Four-photon Rabi model: can a converged truncation be trusted?

A doublet (σz = ±1, σ₊ = σ₋† = |↑⟩⟨↓|) couples to an untruncated oscillator a. In units of a's quantum,
H = a†a + 2.5σz + 0.002(a⁴ + a†⁴)(σ₊ + σ₋).
Among the states that H connects to |2,↓⟩ (two quanta), the lowest level seems to settle when a few are kept. Is that plateau the sector's ground energy?

Bounds are rounded outwards (lower ones down, upper ones up).

a⁴σ₊ annihilates |2,↓⟩, and a†⁴σ₊ and a†⁴σ₋ alternately generate |2,↓⟩, |6,↑⟩, |10,↓⟩, |14,↑⟩, |18,↓⟩, …. In this chain d(n) = ⟨n|H|n⟩ and β(n) = ⟨n−1|H|n⟩², counting sites from 0.
|8j+2,↓⟩: d(2j) = (8j+2) − 2.5 = 8j − 0.5, β(2j) = 0.000004(8j+2)(8j+1)(8j)(8j−1).
|8j+6,↑⟩: d(2j+1) = (8j+6) + 2.5 = 8j + 8.5, β(2j+1) = 0.000004(8j+6)(8j+5)(8j+4)(8j+3).
Thus d = −0.5, 8.5, 7.5, 16.5, 15.5, 24.5, 23.5, 32.5, … and β = 0, 0.00144, 0.02016, 0.096096, 0.29376, 0.70224, 1.4352, 2.63088, ….

Cut after sites 1, 2, 3, 4, 6 and 8, the chain gives the upper bounds −0.50015999, −0.50016004, −0.50016004, −0.50016004, −0.50016004 and −0.50016004.

Further along, a flat wave of alternating sign has about this energy:
n | (d(n) + d(n+1))/2 | β(n+1) | β(n+2) | mean d minus both √β
2 | 12 | 0.096096 | 0.29376 | 11.1
4 | 20 | 0.70224 | 1.4352 | 18.0
10 | 44 | 15.66576 | 22.1088 | 35.3
20 | 84 | 203.86128 | 245.29824 | 54.1
40 | 164 | 2928.75792 | 3224.19552 | 53.1
100 | 404 | 107084.70864 | 111383.72256 | −257
200 | 804 | 1675569.73584 | 1709143.10496 | −1798
400 | 1604 | 26510532.75024 | 26775884.90976 | −8719

Far out, d grows as 8j and √β as 0.128j². Put the amplitudes 1, −1, … on the 2 sites from n = 2j, which have one link between them. The energy is (Σd − 2Σ√β)/2:
j | Σd | Σ√β ≥ | energy ≤
10 | 168 | 14.27 | 69.8
50 | 808 | 327.23 | 76.8
100 | 1608 | 1294.43 | −490.4
200 | 3208 | 5148.83 | −3544.8
1000 | 16008 | 128144.03 | −120140.0
Its leading term is (0 − 2·0.128/2)j² ≈ −0.128j², which tends to −∞. So H has no lower bound in this sector, and −0.50016004 is not a ground-state energy.

Longer cuts give −0.50016004 after site 42, −7.14 after site 70 and −604 after site 140.